Onsager's bound for 20 line charges in a quartic trap

20 classical line charges (or point vortices) move in a plane, each of charge q = 1. A pair at distance r has the energy −qq′ ln r, and the trap gives each particle ρ⁴/4 − ρ²/2, where ρ is its distance from the centre. Enclose the lowest energy E₀.

Bounds are rounded outwards (lower ones down, upper ones up). Gaps come from the printed bounds.

Onsager's idea is to smear each charge over a disc of radius a. By Newton's theorem that can only lower the repulsions, and it adds the self-energy q²(1/8 − ½ ln a). The result is a charged fluid, whose energy is convex in its density, so it can't lie below the fluid's equilibrium.

Averaging over the disc takes ρ² to ρ² + (1/2)a² and ρ⁴ to ρ⁴ + 2a²ρ² + (1/3)a⁴. With a = 0.41 (the best in a scan by steps of 0.01), a disc in the well W = ρ⁴/4 − 1.1681ρ²/2 thus has the true trap energy minus 0.046735. In equilibrium Gauss's law puts the charge y = ρW′ = ρ⁴ − 1.1681ρ² within ρ, so the fluid runs from ρ = 1.0808 to R = 2.25703, where y = 20. Its energy ∫ (−y ln ρ + W) dy is the rise of 0.1875ρ⁸ − 0.681392ρ⁶ + 0.511672ρ⁴ between them, less 200 ln R, which is −113.302 with the unrounded edges and coefficients. Correcting 20 trap energies, and removing 20 self-energies of 0.57080, gives E₀ ≥ −123.784. These other radii do worse:
a | coefficient of ρ²/2 | inner edge | outer edge | self-energy | lower bound
0.11 | −1.0121 | 1.006 | 2.238 | 1.2286 | −132.22
0.21 | −1.0441 | 1.022 | 2.242 | 0.9053 | −126.73
0.31 | −1.0961 | 1.047 | 2.248 | 0.7106 | −124.41
0.51 | −1.2601 | 1.123 | 2.269 | 0.4617 | −124.39
0.61 | −1.3721 | 1.171 | 2.283 | 0.3721 | −125.97
0.81 | −1.6561 | 1.287 | 2.319 | 0.2304 | −131.69

The best of 300 numerical descents gives −123.784 ≤ E₀ ≤ −123.017. Its particles lie at these ρ:
fluid | crystal | 2a | median distance to the nearest particle
1.08–2.26 | 3 at 1.43–1.44, 17 at 1.92–2.02 | 0.82 | 0.65

Overlapping discs account for 7.5% of the gap (uncertified, from unrounded values): 20 pairs within 0.82, the closest at 0.63. The rest is the smeared crystal's energy above the fluid's. Relative to Σq² = 20, the gap is 3.8%.